Exactly solvable pieces for the spin-1 Heisenberg model on the Union Jack lattice with centred triangles, J = (−1, 1/3, 1/2, 1/4)

Spins 1 sit on the infinite Union Jack lattice with centred triangles. Its 2D cell has six sites (A, B, C1 to C4), and A(1,0) is A shifted by (1,0) cells. Each cell's 18 bonds form four symmetry classes:
class 1, J₁ = −1: A–A(1,0), A–A(0,1) (making a connected net)
class 2, J₂ = 1/3: A–B, A–B(1,0), A–B(0,−1), A–B(1,−1) (making a connected net)
class 3, J₃ = 1/2: A–C1, A–C1(1,0), A–C2, A–C2(1,0), A–C3, A–C3(0,−1), A–C4, A–C4(0,−1) (spokes, making a connected net)
class 4, J₄ = 1/4: B–C1(0,1), B–C2, B–C3, B–C4(−1,0) (spokes, making four-arm stars)
H = Σ J Sᵢ·Sⱼ counts each bond once, with ħ = 1. Bound the ground-state energy per site, e.

Decimal bounds are rounded outwards (lower ones down, upper ones up). Gaps and percentages come from the printed numbers.

Let cₖ be the mean of ⟨S·S⟩ over class k. The classes have 1/3, 2/3, 4/3 and 2/3 bonds per site, so e = −(1/3)c₁ + (2/9)c₂ + (2/3)c₃ + (1/6)c₄. An operator inequality on a small piece, averaged over its symmetry copies, constrains c₁, c₂, c₃ and c₄ in any state. Minimizing e under such constraints gives a lower bound. A piece's sites are numbered as listed, and a sum of spins shares its letter with its quantum number.

Single bonds allow −2 ≤ c₁, c₂, c₃, c₄ ≤ 1, so e ≥ −22/9, with the optimum c = (1, −2, −2, −2).

Stars.
(a) On the eight-arm star {A, C1, C2, C3, C4, C1(1,0), C2(1,0), C3(0,−1), C4(0,−1)}, K = S₂+…+S₉ and T = S₁+K give S₁·K = (1/2)T(T+1) − (1/2)K(K+1) − 1, with minimum −9 at (K, T) = (8, 7) (next −8 at (7, 6), then −7 at (6, 5)). Its eight bonds of class 3 give 8c₃ ≥ −9, which the last optimum's −16 violates.
(b) The eight-arm star {B, A, C2, C3, A(−1,0), A(0,1), C1(0,1), C4(−1,0), A(−1,1)} has the levels of (a). Its bonds 1–2, 1–5, 1–6, 1–9 (class 2) and 1–3, 1–4, 1–7, 1–8 (class 4) give 4c₂ + 4c₄ ≥ −9, which the last optimum's −16 violates.
(c) On the twelve-arm star {A, B, C1, C2, C3, C4, B(1,0), B(0,−1), C1(1,0), C2(1,0), C3(0,−1), C4(0,−1), B(1,−1)}, K = S₂+…+S₁₃ and T = S₁+K give S₁·K = (1/2)T(T+1) − (1/2)K(K+1) − 1, with minimum −13 at (K, T) = (12, 11) (next −12 at (11, 10), then −11 at (10, 9)). Its four class-2 and eight class-3 bonds give 4c₂ + 8c₃ ≥ −13, which the last optimum's −24 violates.
By c₁ ≤ 1, (a), (b) and (c), e = (1/3)(−c₁) + (5/72)(8c₃) + (1/24)(4c₂ + 4c₄) + (1/72)(4c₂ + 8c₃) ≥ −1/3 − 5/8 − 3/8 − 13/72 = −109/72, now at c = (1, −1, −9/8, −5/4).

Simplices.
(d) On the triangle {A, B, C3}, T = S₁+S₂+S₃ gives S₁·S₂ + S₁·S₃ + S₂·S₃ = (1/2)T(T+1) − 3, with minimum −3 at T = 0 (next −2 at 1, then 0 at 2). Its bonds 1–2 (class 2), 1–3 (class 3) and 2–3 (class 4) give c₂ + c₃ + c₄ ≥ −3, which the last optimum's −27/8 violates.
(e) On the tetrahedron {A, B, C3, A(0,1)}, T = S₁+S₂+S₃+S₄ gives S₁·S₂ + S₁·S₃ + S₁·S₄ + S₂·S₃ + S₂·S₄ + S₃·S₄ = (1/2)T(T+1) − 4, with minimum −4 at T = 0 (next −3 at 1, then −1 at 2). Its bonds 1–4 (class 1), 1–2, 2–4 (class 2), 1–3, 3–4 (class 3) and 2–3 (class 4) give c₁ + 2c₂ + 2c₃ + c₄ ≥ −4, which the last optimum's −9/2 violates.
By c₁ ≤ 1, (a), (d) and (e), e = (7/18)(−c₁) + (1/18)(8c₃) + (1/9)(c₂ + c₃ + c₄) + (1/18)(c₁ + 2c₂ + 2c₃ + c₄) ≥ −7/18 − 1/2 − 1/3 − 2/9 = −13/9, now at c = (1, −7/8, −9/8, −1).

Complete multipartite pieces gain nothing, as c = (1, −7/8, −9/8, −1) still satisfies all 12 inequalities kept for these pieces, which aren't listed here.

Pieces with weighted inner bonds.
(f) On the 6-site piece {A, A(1,0), B(1,0), C2(1,0), C1(1,0), B(1,−1)}, K = S₁+S₂, L = S₃+S₄, M = S₅+S₆, N = L+M and T = K+N give K·N + S₅·S₆ + S₃·S₄ = (1/2)T(T+1) − (1/2)N(N+1) + (1/2)M(M+1) + (1/2)L(L+1) − (1/2)K(K+1) − 4, with minimum −8 at (K, L, M, N, T) = (2, 1, 1, 2, 0), (2, 1, 2, 3, 1) and (2, 2, 2, 4, 2) (next −7 at (2, 0, 2, 2, 0) and (2, 1, 1, 2, 1)), up to swapping like groups of sites. Its bonds 1–3, 1–6, 2–3, 2–6 (class 2), 1–4, 1–5, 2–4, 2–5 (class 3) and 3–4, 5–6 (class 4) give 4c₂ + 4c₃ + 2c₄ ≥ −8, which the last optimum's −10 violates.
(g) On the four-triangle windmill {B, A, C2, C3, A(0,1), A(−1,0), C4(−1,0), C1(0,1), A(−1,1)}, K = S₂+S₃, L = S₄+S₅, M = S₆+S₇, N = S₈+S₉, P = K+L+M+N and T = S₁+P give S₁·P + S₈·S₉ + S₆·S₇ + S₄·S₅ + S₂·S₃ = (1/2)T(T+1) − (1/2)P(P+1) + (1/2)N(N+1) + (1/2)M(M+1) + (1/2)L(L+1) + (1/2)K(K+1) − 9, with minimum −9 at (K, L, M, N, P, T) = (0, 0, 0, 1, 1, 0), (0, 0, 1, 1, 2, 1), (0, 1, 1, 1, 3, 2) and (1, 1, 1, 1, 4, 3) (next −8), up to swapping like groups of sites. Its four class-2, four class-3 and four class-4 bonds give 4c₂ + 4c₃ + 4c₄ ≥ −9, which the last optimum's −12 violates.
By c₁ ≤ 1, (a), (f) and (g), e = (1/3)(−c₁) + (1/18)(8c₃) + (1/36)(4c₂ + 4c₃ + 2c₄) + (1/36)(4c₂ + 4c₃ + 4c₄) ≥ −1/3 − 1/2 − 2/9 − 1/4 = −47/36, now at c = (1, −5/8, −9/8, −1/2).

Trial states give upper bounds.
Put B, C1, C2, C3 and C4 down and A up in every cell. Then 0 of 2, 4 of 4, 8 of 8 and 0 of 4 bonds are antiparallel, so c = (1, −1, −1, 1) and e ≤ −19/18 < −1.0555.
On each antiparallel bond, with i up and j down, now apply exp(−2iθ SˣᵢSʸⱼ), and write s = sin θ, u = cos θ. These gates commute, and a partner of spin S shortens a site's mean spin by u^(2S). Summing 2S over a site's partners gives m = 24 (A), 8 (B) and 4 (C1, C2, C3, C4). With g = uᵐ⁻¹, a gated bond's ⟨S·S⟩ is multiplied by gᵢgⱼ + s(gᵢ + gⱼ), and any other's by u^(2S) for each partner that its ends don't share:
  c₁ = u³²
  c₂ = −u³⁰ − su⁷ − su²³
  c₃ = −u²⁶ − su³ − su²³
  c₄ = u⁴
At s = 0.05, c ≈ (0.9607, −1.0613, −1.0664, 0.9950) and e ≤ −1.1011.

Each row keeps the pieces above it, except in the last column. Gaps run from the exact fractions above to the −1.1011 of the gated state, relative to its magnitude.
pieces added | inequalities kept for these pieces (the strongest for each left side) | e ≥ | gap | e ≥ from these and single bonds
single bonds | 8 | −2.4445 | 122% | −2.4445
stars | 17 | −1.5139 | 37% | −1.5139
simplices | 4 | −1.4445 | 31% | −1.8334
complete multipartite pieces | 12 | −1.4445 | 31% | −1.8056
pieces with weighted inner bonds | 235 | −1.3056 | 19% | −1.4445
The last column also rests on:
  2c₃ + 2c₄ ≥ −6, from equal weights on the square {A, B, C2, C3} (opposite corners first)
  4c₃ ≥ −6, from equal weights on the square {A, A(1,0), C1(1,0), C2(1,0)} (opposite corners first)
  2c₂ + 4c₃ ≥ −8, from equal weights on the complete bipartite graph of 2 + 3 sites {A, A(1,0), B(1,0), C1(1,0), C2(1,0)}
  c₁ + 4c₃ ≥ −5, from weights 2 (1–2, 1–3) and 1 (2–3) on the triangle {C1, A, A(−1,0)}
  2c₂ + 4c₃ + 2c₄ ≥ −7, from weights 2 (1–2, 1–3, 1–4) and 1 (2–3, 2–4) on the braced square {C1, B(0,−1), A, A(−1,0)}
  for simplices, e = (7/18)(−c₁) + (4/9)c₃ + (1/9)(c₂ + c₃ + c₄) + (1/18)(c₁ + 2c₂ + 2c₃ + c₄) ≥ −7/18 − 8/9 − 1/3 − 2/9 = −11/6
  for complete multipartite pieces, e = (1/3)(−c₁) + (1/12)(2c₃ + 2c₄) + (1/72)(4c₃) + (1/9)(2c₂ + 4c₃) ≥ −1/3 − 1/2 − 1/12 − 8/9 = −65/36
  for pieces with weighted inner bonds, e = (5/12)(−c₁) + (1/12)(c₁ + 4c₃) + (1/18)(2c₂ + 4c₃ + 2c₄) + (1/36)(4c₂ + 4c₃ + 2c₄) ≥ −5/12 − 5/12 − 7/18 − 2/9 = −13/9
Of the inequalities kept in all rows together, 256 aren't printed above, as no bound in the table needs them.

So −1.3056 ≤ e ≤ −1.1011. The gated state leaves slack 0.0393 in c₁ ≤ 1, 0.4688 in (a), 1.4792 in (f) and 4.4692 in (g). Multiplied by 1/3, 1/18, 1/36 and 1/36, that is 6%, 13%, 20% and 61% of the gap of 0.2045. With e ≤ −1.1011, single bonds and the lettered inequalities force c₁ ≥ 0.386; c₂ ≥ −1.587; −1.125 ≤ c₃ ≤ −0.664.

Varying J₃ alone also uses:
  4c₂ ≥ −5, from equal weights on the four-arm star {A, B, B(1,0), B(0,−1), B(1,−1)}
  6c₂ + 2c₃ + 2c₄ ≥ −9, from weights 2 (1–2, 1–3, 1–4, 1–5) and 1 (3–4, 3–5) on the 5-site piece {B, A(0,1), C2, A, A(−1,0)}
  8c₂ + 4c₃ + 8c₄ ≥ −14, from weights 2 (1–2, 1–3, 1–4, 1–5, 1–6, 1–7, 1–8, 1–9) and 1 (2–3, 4–5, 6–7, 8–9) on the four-triangle windmill {B, A, C2, C3, A(0,1), A(−1,0), C4(−1,0), C1(0,1), A(−1,1)}
The bound is then a broken line:
J₃ | optimal c | e ≥
0 to 1/16 | (1, −5/4, 1, −1) | −7/9 + (4/3)J₃
1/16 to 7/96 | (1, −5/4, −1/2, −1/4) | −47/72 − (2/3)J₃
7/96 to 1/8 | (1, −6/5, −7/10, −1/5) | −19/30 − (14/15)J₃
1/8 to 1/6 | (1, −3/4, −1, −1/2) | −7/12 − (4/3)J₃
1/6 to 2 | (1, −5/8, −9/8, −1/2) | −5/9 − (3/2)J₃